Enclosing the natural occupation numbers of trans-azomethane

trans-Azomethane, C₂H₆N₂, has the SMILES C/N=N/C, whose order numbers its heavy atoms. The conformer taken has these (x, y, z) in Å and their images under x → −x and (y, z) → (−y, −z): C1 (0, 0.10, −1.80), N2 (0, −0.45, −0.43), H on C1 (−0.89, 0.73, −1.96), H on C1 (0, −0.73, −2.51). Ĥ is the Coulomb Hamiltonian of 24 electrons (8 more are frozen) in 14 orbitals: 3ag² 3bu² 4ag² 4bu² 5bu² 5ag² 1au² 1bg² 6ag² 6bu² 2au² 7ag² of Hartree–Fock (RHF) in cc-pVDZ, and the lowest 2 of the 10 virtual combinations closest to the STO-3G space. Its rounded integrals define a finite-basis problem, not the continuum one. Energies are in mEh, with totals counted from E(RHF) = −188.077 Eh. The Fock levels are 3ag −1351, 3bu −1052, 4ag −928 (35% on H), 4bu −774, 5bu −641, 5ag −639, 1au −616 (28% on H), 1bg −569 (45% on H), 6ag −537 (38% on H), 6bu −518 (35% on H), 2au −436, 7ag −372, 2bg 209 and 7bu 536. Percentages are uncertified weights of orbitals on atoms (all H together) and, below, of vectors in excitations i → a of the RHF determinant (only the largest are listed).

ψ is the lowest of 857 ¹Ag states (in C₂h), and n₁ ≥ … ≥ n₁₄ are the eigenvalues of its spin-summed one-electron density matrix. Given sharp floors L under its energy and β under the next level, bound them from the energies E and occupations of trial states φ: the normalized Møller–Plesset wavefunctions through a given order. Bounds are rounded outwards. Widths are taken from the printed bounds; other table entries, intermediate steps and diagnostics use unrounded values.

As an exception, sums of occupations come from their rounded bounds. The margin (±) from Weyl's inequality is rounded up.

The second ¹Ag level (85% 7ag² → 2bg²), rounded down, is β = 308. A verified Cholesky factorization of Ĥ − β plus a rank-one term proves that only ψ lies below it (this step needs the whole matrix, and is not timed below). A converged Temple bound gives L ≈ −51.0163. By Eckart, the angle between φ and ψ has sin²θ ≤ (E − L)/(β − L). Half of any orbital's occupation is a probability, sin²α, and no measurement separates two states by more than their angle, so α moves by at most θ. By min–max this holds for each n_k.

Order 2 lies 1.5069 above L, so θ ≤ arcsin √(1.5069/359.016) ≈ 0.06484. Its n₁₃ = 0.0651 has α = 0.1815, so ψ's lies between 2 sin²(0.1815 − θ) and 2 sin²(0.1815 + θ), in [0.027, 0.119]. Its n₁₂ = 1.9408 has α = 1.3980, so ψ's lies between 2 sin²(1.3980 − θ) and 2 sin²(1.3980 + θ), in [1.889, 1.977]. Weyl's inequality with the trace distance gives only n₁₃ = 0.0651 ± 0.130, which does not even prove it positive. The last column divides by the uncertified true n₁₃ = 0.0967.
φ | dimension | ms to find φ | E − L | θ ≤ | true θ (uncertified) | n₁₂ of φ | of ψ | n₁₃ of φ | of ψ | width/n₁₃
RHF | 1 | <0.1 | 51.0 | 0.387 | 0.23 | 2 | [1.715, 2] | 0 | [0, 0.285] | 2.9
order 1 | 92 | 0.6 | 7.99 | 0.150 | 0.10 | 1.9718 | [1.859, 2] | 0.0326 | [0, 0.151] | 1.6
order 2 | 857 | 1 | 1.51 | 0.0649 | 0.044 | 1.9408 | [1.889, 1.977] | 0.0651 | [0.027, 0.119] | 0.95
order 3 | 857 | 2 | 0.278 | 0.0279 | 0.019 | 1.9231 | [1.900, 1.944] | 0.0830 | [0.062, 0.107] | 0.47
order 4 | 857 | 2 | 0.0467 | 0.0115 | 0.0078 | 1.9147 | [1.905, 1.924] | 0.0913 | [0.082, 0.102] | 0.21
order 6 | 857 | 3 | 0.00105 | 0.00171 | 0.0013 | 1.9097 | [1.9083, 1.9112] | 0.0962 | [0.0947, 0.0977] | 0.031
order 8 | 857 | 3 | 8.29×10⁻⁵ | 0.000481 | 0.00045 | 1.9092 | [1.90877, 1.90958] | 0.0967 | [0.09633, 0.09716] | 0.0086

With order 8's θ ≤ 0.000481, the largest occupations are:
occupation | φ's natural orbital | in φ | α | in ψ
n₁ | 48% 6ag | 1.99996 | 1.56648 | [1.999953, 1.999971]
n₂ | 47% 6bu | 1.99996 | 1.56642 | [1.999952, 1.999970]
n₃ | 52% 4ag | 1.99988 | 1.56307 | [1.999865, 1.999896]
n₄ | 51% 3bu | 1.99987 | 1.56259 | [1.999848, 1.999881]
n₅ | 75% 1au | 1.99983 | 1.56150 | [1.999808, 1.999845]
n₆ | 100% 1bg | 1.99955 | 1.55583 | [1.999523, 1.999581]
n₇ | 37% 3ag | 1.99946 | 1.55442 | [1.999431, 1.999495]
n₈ | 48% 5bu | 1.99797 | 1.53892 | [1.99790, 1.99803]
n₉ | 44% 7ag | 1.99724 | 1.53363 | [1.99716, 1.99731]
n₁₀ | 57% 4bu | 1.99596 | 1.52584 | [1.99587, 1.99605]
n₁₁ | 49% 7ag | 1.99455 | 1.51858 | [1.99445, 1.99466]

The weak occupations, from n₁₃ on and including those not shown, add up to [0.1060, 0.1072], while 24 less the others gives [0.1057, 0.1075]. Between 0.02 and 1.98, a common rule for choosing active orbitals, lie n₁₂ to n₁₃, and provably no others. Lowering L by 0.1 would widen n₁₃ to [0.082, 0.112], by 1 to [0.056, 0.147] and by 10 to [0.006, 0.286].

Varying N2–N3 (moving its two sides rigidly), with new orbitals, order 8 gives:
N2–N3 | E − L | β − L | θ ≤ | n₁₂ of φ | of ψ | n₁₃ of φ | of ψ
1.10 Å | 4.80×10⁻⁵ | 435 | 0.000333 | 1.9496 (2au) | [1.94937, 1.94980] | 0.0561 (2bg) | [0.05588, 0.05632]
1.24 Å | 8.29×10⁻⁵ | 359 | 0.000481 | 1.9092 (2au) | [1.90877, 1.90958] | 0.0967 (2bg) | [0.09633, 0.09716]
1.40 Å | 9.26×10⁻⁵ | 308 | 0.000549 | 1.8607 (2au) | [1.8600, 1.8613] | 0.1451 (2bg) | [0.1444, 0.1457]
1.50 Å | 0.000777 | 286 | 0.00165 | 1.8355 (2au) | [1.8337, 1.8374] | 0.1703 (2bg) | [0.1684, 0.1722]

So n₁₃ rises at each step from 1.10 Å to 1.50 Å.